Saturation field of competing exchange on a bond-depleted kagome lattice, J = (1, −3, 0.5)

Spins 1/2 sit on an infinite kagome lattice with 1/6 of its bonds removed. Its 2D cell has nine sites (A1 to A3, B1 to B6), and B5(−1,1) is B5 shifted by (−1,1) cells. Each cell's 15 bonds form three symmetry classes:
class 1, J₁ = 1: A1–B1, A1–B5(−1,1), A2–B4(1,0), A2–B6, A3–B2(0,−1), A3–B3 (making three-site paths)
class 2, J₂ = −3: A1–B3, A1–B4, A2–B1, A2–B2, A3–B5, A3–B6 (making three-site paths)
class 3, J₃ = 0.5: B1–B2, B3–B4, B5–B6 (making dimers)
H = Σ J Sᵢ·Sⱼ − h Σ Sᶻᵢ counts each bond once, with ħ = 1. Bound h*, the least h at which the fully polarized state is a ground state.

Bounds are rounded outwards (lower ones down, upper ones up). Gaps come from the printed bounds.

Let p₁, p₂, p₃ average the singlet projector Π = 1/4 − S·S by class, and n average ν = 1/2 − Sᶻ. A cell's energy exceeds the polarized state's by −6p₁ + 18p₂ − 1.5 p₃ + 9hn. Since 0 ≤ Πᵢⱼ ≤ νᵢ + νⱼ, and the antiferromagnetic couplings sum to 2 at A1 and 1.5 at B1, h* ≤ 2.

Give a magnon, or one flipped spin, the amplitudes u = 3, 0, −3, −1, 1, 3, 2, −3, −2 on A1, A2, A3, B1, B2, B3, B4, B5, B6 in every cell. A bond's Π is then (Δu)²/2, and by class Σ(Δu)² is 2 × 2² + 2 × 4² + 2 × 6² = 112, 4 × 1² = 4 and 2 × 1² + 2² = 6. So h* ≥ (112 − 3 × 4 + 0.5 × 6)/(2 × 46) = 103/92 > 1.119.

This optimized state lies below the polarized one for h under its entry, by interval arithmetic.
state | h* ≥
one magnon, with Bloch phases (0°, 0°) per cell | 1.120
A search for compact bound states of two, three or four magnons found none that beats one magnon.

Spread the coefficients of −6p₁ + 18p₂ − 1.5 p₃ + 9hn over a cluster to make an operator W, perhaps with added terms whose weights cancel over equivalent places. If W ≥ 0, then summing its symmetry copies shows that no state lies below the polarized one, so h* ≤ h. Here are two of 24 clusters tried with tuned weights, each the best trade-off of bound and simplicity in its size range:
I, A1 with its four neighbours: A1, B3, B4, B1, B5(−1,1)
II, a class-1 bond with four of its five neighbours and two further sites: A1, B1, B3, B4, A2, B2, A3, B6
The table has the best h at which a search by Newton's method certified each, to 0.001, with the number of free weights in brackets.
cluster | sites | equal weights | tuned weights | added pair terms | added three-site terms | gap relative to 1.120 | seconds
I | 5 | 1.606 | 1.373 (1) | none free | none free | 23% | 0.6
II | 8 | 1.448 | 1.121 (13) | 1.121 (47) | not run | 0.089% | 0.3

At h = 1.38, number the sites of I from 1 to 5 and share out these weights evenly:
Π, class 1, total −6: −6 over 1–4, 1–5
Π, class 2, total 18: 18 over 1–2, 1–3
Π, class 3, total −1.5: −1.5 over 2–3
ν, A sites, total 4.14: 4.14 over 1
ν, B sites, total 8.28: 1.7 over 2, 3; 6.58 over 4, 5
With 1 to 5 flipped spins, W's lowest levels are 0.015, 0.87, 2.0, 6.4, 12. Interval Cholesky factorization proves W ≥ 0.014 outside the polarized state, where it vanishes, so h* ≤ 1.38. The table's 1.373 comes from a separate certificate at that h, with the weights tuned to seven decimals.

The best upper bound is the table's entry for II with tuned weights, whose certificate isn't printed. So 1.120 ≤ h* ≤ 1.121. The two sides are only 0.001 apart.